Hydrogen in a hard sphere with a cubic field and a magnetic field

In atomic units and without spin, H = ½(p + A)² − 1/r + 0.4(x⁴ + y⁴ + z⁴ − 3x²y² − 3y²z² − 3z²x²), with A = 2(−y, x, 0), in the continuum ball r < 2, with ψ = 0 at its wall. Enclose E, the lowest level with L_z ≡ 2 mod 4 and odd parity in z. Levels are counted within that sector.

Bounds are rounded outwards (lower ones and floors down, upper ones up). Gaps come from the printed numbers.

Split off U = 0.4(x⁴ + y⁴ + z⁴ − 3x²y² − 3y²z² − 3z²x²) + 2(x² + y²), which is at least −64/15 in the ball. The rest, including 2L_z, separates, and local energies bound its first levels:
level | orbital (m) | at least | with U = −64/15
1 | 4f (−2) | 1.342 | −2.925
2 | 8k (−6) | 4.326 | 0.059
3 | 6h (−2) | 6.245 | 1.978
4 | 5f (−2) | 8.631 | 4.364
5 | 4f (2) | 9.342 | 5.075
6 | 10m (−6) | 11.569 | 7.302

Try f = r³(2 − r)Y(3, −2), where Y(ℓ, m) are normalized spherical harmonics with Condon–Shortley signs.
  (x⁴ + y⁴ + z⁴ − 3x²y² − 3y²z² − 3z²x²)Y(3, −2) = r⁴[(5/33)Y(3, 2) − (7/33)Y(3, −2) − (10√11/429)Y(5, 2) − (10√11/429)Y(5, −2) + (0.014274)Y(7, 2) + (0.19984)Y(7, −2) + (5√858/858)Y(7, −6)], and ⟨r⁴⟩ = 528/91.
  (x² + y²)Y(3, −2) = r²[(2/3)Y(3, −2) − (2√11/33)Y(5, −2)], and ⟨r²⟩ = 30/13.
With ⟨½p²⟩ = 55/8 and ⟨1/r⟩ = 11/16, E ≤ 6.875 − 0.6875 − 4 − 32/65 + 40/13 ≤ 4.773, and the variance is 30.58. Temple's bound E ≥ ⟨H⟩ − variance/(ρ − ⟨H⟩) needs a floor ρ under level 2 but above ⟨H⟩, and 0.059 is too low.

To raise it, replace U by sU − (64/15)(1 − s), so that every level rises with s. A floor ρ for one level then stays valid at larger s. There, each negative root of (H − ρ)v = μ(H − ρ)²v in a basis gives a floor ρ + 1/μ for one of the levels below (Lehmann). With 200 polynomials, and each s chosen beforehand from their Ritz values:
s | floor used | new floors, from level 1 | seconds, given the matrices
0.3 | 7.302 for level 6 | −1.009, 2.438, 3.979, 6.192, 6.997 | 0.01
0.4 | 6.997 for level 5 | −0.381, 3.218, 4.640, 6.802 | 0.01
0.7 | 6.802 for level 4 | 1.479, 5.513, 6.607 | 0.01
0.8 | 6.607 for level 3 | 2.091, 6.262 | 0.01
With ρ = 6.262 as the floor for level 2, the single function f gives about 4.7721 − 30.58/1.490, so E ≥ −16. Four orthogonal functions, each normalized, do better:
function | row of H | row of H² | coefficient
r³(2 − r)Y(3, −2) | 4.7721, 3.6512, −1.1677, −0.0439 | 53.355, 133.920, −23.107, −15.625 | 15
r³(2 − r)(r − 3/2)Y(3, −2) | 3.6512, 14.2066, −0.6423, −0.9219 | 133.920, 480.787, −30.389, −53.591 | −4
r⁵(2 − r)Y(5, −2) | −1.1677, −0.6423, 11.4426, 6.9062 | −23.107, −30.389, 251.796, 522.689 | 3
r⁵(2 − r)(r − 13/8)Y(5, −2) | −0.0439, −0.9219, 6.9062, 26.6605 | −15.625, −53.591, 522.689, 1724.144 | −1
That mixture has ⟨H⟩ ≈ 855.3548/251 ≈ 3.4078, ⟨H²⟩ ≈ 3170.969/251 ≈ 12.633 and variance 1.02, so 3.05 ≤ E ≤ 3.41.

Lehmann's lower bound is Temple's for the best mixture. Here it and Ritz's upper bound use polynomials in r, x, y and z that vanish at the wall, and Δ ≈ 4.44 is the distance to level 2.
degree | functions | Lehmann from 6.262 | Ritz | gap/Δ | seconds, given the matrices
4 | 2 | −16 | 5 | 4.7 | 0.003
5 | 4 | 2.79 | 3.52 | 0.16 | 0.003
6 | 8 | 3.11 | 3.39 | 0.063 | 0.003
7 | 12 | 3.252 | 3.327 | 0.017 | 0.003
8 | 20 | 3.287 | 3.316 | 0.0065 | 0.003
10 | 40 | 3.3007 | 3.3063 | 0.0013 | 0.003
12 | 70 | 3.30524 | 3.30554 | 6.8e-5 | 0.005
14 | 112 | 3.305464 | 3.305496 | 7.2e-6 | 0.009
17 | 200 | 3.30549286 | 3.30549318 | 7.2e-8 | 0.02
The first floor, 0.059, is below E itself.

The best function has ⟨x⁴ + y⁴ + z⁴ − 3x²y² − 3y²z² − 3z²x²⟩ ≈ −1.03 (f has −1.23) and ⟨x² + y²⟩ ≈ 1.09 (f has 1.54), and its largest weights are 0.9698 on Y(3, −2), 0.0260 on Y(5, −2), 0.0031 on Y(7, −6), 6.5e-4 on Y(3, 2) and 3.1e-4 on Y(7, −2) (uncertified).

Scaling the applied fields:
factor | steps in s | level 2's floor before | after | lower | upper
0.1 | 1 | 5.315 | 5.732 | 4.93127 | 4.93128
0.3 | 1 | 5.262 | 6.663 | 4.25904 | 4.25905
0.7 | 2 | 4.458 | 8.539 | 3.47477 | 3.47478
1 | 4 | 0.059 | 6.262 | 3.30549 | 3.30550
At factor 1.3 no bound was found.